Weighted cluster bounds for the Kondo lattice model on the checkerboard lattice at n = 1

Spin-½ electrons move on an infinite two-dimensional lattice with sites A and B in each cell. Each site i also has a localized spin ½, labelled i′. Each cell's bonds, with the far end's cell offset in brackets, are of two types:
  α (sides): A–B, A–B(1,0), B–A(0,1), A–B(1,−1)
  β (diagonals): A–A(1,0), B–B(0,1)
Each site has six bonds.

  H = −Σ_bonds t T_ij + Σ_sites J_K S_i·S_i′,

with T_ij = Σ_σ (c†_iσ c_jσ + h.c.), n_i = n_i↑ + n_i↓ and S_i the spin at i. Here t = 1 and J_K = 1. There is n = 1 electron per site, and e is the ground-state energy per site. How well do clusters of 2 to 6 sites, and stars, bound e from below?

Bounds are rounded outwards (lower ones down, upper ones up), and levels are rounded down unless marked “about”. Unless stated otherwise, gaps and percentages come from the printed numbers.

Single bonds. Sharing each site's terms equally among its bonds writes H as a sum of two-site operators h.
  α, 4 per cell: h = −T_12 + (1/6)(S_1·S_1′ + S_2·S_2′). With N = 0 to 4 electrons the lowest levels are 0, −1/24 − (1/12)√157 ≥ −1.0859, −2.0057, −1/24 − (1/12)√157 ≥ −1.0859 and 0.
  β, 2 per cell: the same h as α.
The minima add, so e ≥ [4 × (−2.0057) + 2 × (−2.0057)]/2 = −6.0171.

Stars. Give each site its own terms and half of each of its bonds. Its neighbours then enter through a single orbital 2, with hopping ½√(Σt²).
  Σt² = 6 × 1², so h = −√1.5 T_12 + S_1·S_1′, with lowest levels 0, −0.375 − 0.125√105 ≥ −1.6559, −2.4969, −0.375 − 0.125√105 ≥ −1.6559 and 0 for N = 0 to 4.
So e ≥ 2 × (−2.4969)/2 = −2.4969.

Upper bounds come from trial states. Uncorrelated sites, filled at random so as to minimize just the on-site terms, have energy −0.75. A Fermi sea among frozen local spins (hardly any net spin) gives e ≤ −2.0178. Separate strips holding 2/3 of the bonds, in matrix-product states of bond dimension 50, give e ≤ −1.6718. A gap is the distance from a lower bound to −2.0178, relative to the energy −0.75 + 2.0178 = 1.2678 gained over the uncorrelated sites.

Anderson's clusters. Averaging a ground state over the lattice's symmetries keeps its energy and gives equivalent terms equal means. All sites are equivalent. So if a cluster operator h has the same total coefficient, for each type of term, as one cell of H − μ Σ n_i, then 2e − 2μ = ⟨h⟩, which is at least the lowest level λ of h over all sectors of particle number and Sᶻ. Each bound has its own best μ, and a cluster's means refer to a mixture of the lowest states of h with the right density. The table gives the lower bound on e when each total is shared equally, and when the shares are optimized. Sites are named by position, so B10 is site B of cell (1,0).
row | sites | shape | bonds | largest sector | equal weights | optimized | gap | seconds
(a) | A01 B10 A11 | triangle | 2α 1β | 56 | −3.2733 | −3.2733 | 99% | <0.1
(b) | A01 B10 A11 B11 | complete graph | 4α 2β | 346 | −2.3983 | −2.3983 | 30% | 0.1
(c) | A01 B01 B10 A11 B11 | four triangles, one dangling site | 5α 2β | 2252 | −2.7883 | −2.3753 | 28% | 3
(d) | A01 A02 B10 A11 B11 A12 | five triangles | 6α 3β | 15184 | −2.6425 | −2.3510 | 26% | 57
With equal weights (c) and (d) each lose to some smaller cluster. Optimized, (c) with 5 sites beats every equal-weight row.

Number the sites as listed, from 1. Row (c) has bonds α 12 13 15 34 45, β 14 35. In its certificate, at μ = 1.57, h is the sum over rows of the coefficient times the average of the operators.
operators | equal share | mean at equal shares (uncertified) | optimized coefficient, rounded
T_ij on α bonds, total −4:
  T_12 | 1/5 | 1.51 | −0.15
  T_13, T_15 | 2/5 | 0.55 | −2.04
  T_34, T_45 | 2/5 | 0.49 | −1.81
T_ij on β bonds, total −2:
  T_14 | 1/2 | 0.91 | −1.07
  T_35 | 1/2 | 1.41 | −0.93
S_i·S_i′, total 2:
  S_1·S_1′ | 1/5 | −0.07 | 0.85
  S_2·S_2′ | 1/5 | −0.09 | 0
  S_3·S_3′, S_5·S_5′ | 2/5 | −0.17 | 0.77
  S_4·S_4′ | 1/5 | −0.45 | 0.38
n_i, total −3.14:
  n_1 | 1/5 | 0.83 | −0.77
  n_2 | 1/5 | 1.46 | 0
  n_3, n_5 | 2/5 | 0.83 | −1.58
  n_4 | 1/5 | 1.05 | −0.79
With 0, 1, 2, … electrons the lowest levels are about 0.00, −3.95, −7.46, −7.71, −7.891, −7.891, −7.889, −7.83, −7.54, −7.12, −6.28. The proved minimum gives e ≥ [−7.8915 + 1.57 × 2]/2 ≥ −2.3758. A separate certificate, not shown, has less rounded coefficients, and its own minimum over all particle numbers gives −2.3753. Equal weights let ⟨T_12⟩ exceed ⟨T_34⟩ by 1.02, and the optimum brings both to about 0.60.

Reweighting (c) gains 0.4130, or 54% of its gap at equal weights. By the unrounded bounds of separate runs, reweighting only T_ij gives 43% of that gain, only n_i gives 28% and only S_i·S_i′ gives 12%. Reweighting all but T_ij gives 45%, all but n_i gives 52% and all but S_i·S_i′ gives 86%.

The gap 0.3575 of (c) splits among the terms of H by the difference of their uncertified means:
term | coefficient per site | mean in the bound | in the best trial state | part of the gap
T_ij on α bonds | −2 | 0.59882 | 0.69157 | −0.1855
T_ij on β bonds | −1 | 0.78022 | 0.60118 | 0.1790
S_i·S_i′ | 1 | −0.39738 | −0.03347 | 0.3639
These approximate parts add up to 0.3574.

Result: −2.3510 ≤ e ≤ −2.0178, a gap of 26%. The lower bound comes from row (d), by a separate certificate that is not shown.